Free energy of the repulsive lattice gas on the square lattice

The infinite square lattice has a site at each integer (x,y). Bonds join sites that differ by (1,0) or (0,1). Each site holds n = 0 or 1 particles. The Boltzmann weight has a factor (2/5)^(nᵢnⱼ) for each bond. Bound κ = lim Z^(1/N), where Z sums these weights on a rectangle of N sites with free boundaries. The free energy per site is −kT ln κ.

Bounds are rounded outwards (lower ones down, upper ones up), and the gaps between them come from the printed numbers.

Let λₙ and μₙ be the growth factors of Z per row on an open strip and on a cylinder, with rows of n sites. Building Z column by column instead uses a matrix S that is symmetric, because the weights are mirror symmetric. Rayleigh's principle for S, with half of a strip as trial vector, gives κ^(n−m) ≥ λₙ/λₘ for odd m < n, and tr Sⁿ gives κⁿ ≤ μₙ for even n (Calkin–Wilf).

Each growth factor is the top eigenvalue of a transfer matrix T. Rows equivalent under spatial symmetry form one class. Entry (i, j) sums the weights of all rows of class j that can follow one of class i.

Strip of 1, on 0, 1: 5T = [5 5; 5 2], so λ₁ = (7 + √109)/10 ≈ 1.7440.
Strip of 2, on 00, 01, 11: 125T = [125 250 50; 125 175 20; 125 100 8] maps (32, 25, 19) to (11200, 8755, 6652), so 11200/32 ≤ 125λ₂ ≤ 8755/25. Numerically, λ₂ ≈ 2.8009.
Cylinder of 2, joined both ways round, on 00, 01, 11: 625T = [625 1250 100; 625 875 40; 625 500 16] maps (5, 4, 3) to (8425, 6745, 5173), so 8425/5 ≤ 625μ₂ ≤ 5173/3. Numerically, μ₂ ≈ 2.6987.
Strip of 3, on 000, 001, 010, 011, 101, 111: 3125T = [3125 6250 3125 2500 3125 500; 3125 4375 3125 1750 1250 200; 3125 6250 1250 1000 3125 200; 3125 4375 1250 700 1250 80; 3125 2500 3125 1000 500 80; 3125 2500 1250 400 500 32] maps (45, 35, 37, 28, 27, 21) to (639875, 496325, 522200, 395030, 386930, 299747), so 395030/28 ≤ 3125λ₃ ≤ 386930/27. Numerically, λ₃ ≈ 4.5404.
Cylinder of 3, on 000, 001, 011, 111: 15625T = [15625 46875 18750 1000; 15625 37500 11250 400; 15625 28125 6000 160; 15625 18750 3000 64] maps (42, 34, 27, 21) to (2777250, 2243400, 1777860, 1376094), so 1376094/21 ≤ 15625μ₃ ≤ 2777250/42. Numerically, μ₃ ≈ 4.2241.

Each eigenvalue lies between a Rayleigh quotient and the largest ratio (Tv)ᵢ/vᵢ of a positive vector (Collatz–Wielandt), and what follows uses those enclosures unrounded, or the exact values. The table takes the best m, and gives the least gap so far in ln κ over the estimated entropy, Δ ≈ 0.569 per site.
n | m | κ ≥ | κ ≤ | gap/Δ | time
2 | 1 | 1.6059 | 1.6428 | 4.0% | <0.01 s
3 | 1 | 1.6135 | – | 3.2% | <0.01 s
4 | 3 | 1.61929 | 1.61991 | 0.067% | <0.01 s
5 | 3 | 1.61939 | – | 0.056% | <0.01 s
6 | 5 | 1.619474 | 1.619490 | 0.0017% | <0.01 s
7 | 5 | 1.619475 | – | 0.0016% | <0.01 s
8 | 7 | 1.61947708 | 1.61947755 | 5.1×10⁻⁵% | <0.01 s
9 | 7 | 1.61947710 | – | 4.9×10⁻⁵% | <0.01 s
10 | 9 | 1.619477119 | 1.619477137 | 2.0×10⁻⁶% | 0.01 s
11 | 9 | 1.619477119 | – | 2.0×10⁻⁶% | <0.01 s
12 | 11 | 1.61947711978 | 1.61947712048 | 7.6×10⁻⁸% | 0.04 s

Parity matters here: λ₃/λ₂ = 1.6211 exceeds κ and μ₃^(1/3) = 1.6165 is below κ.

Altogether 0.48210333157 ≤ ln κ ≤ 0.48210333201. With all weights raised to the powers 1 ∓ 0.00005, μ₁₂ gives κ ≤ 1.61948417818 and κ ≤ 1.61947006329. As ln κ is convex in that power, chords to κ ≥ 1.61947711978 bound its slope, the mean log weight per site: −0.087169 ≤ ⟨ln w⟩ ≤ −0.087145. So the entropy has 0.569248 ≤ ln κ − ⟨ln w⟩ ≤ 0.569273.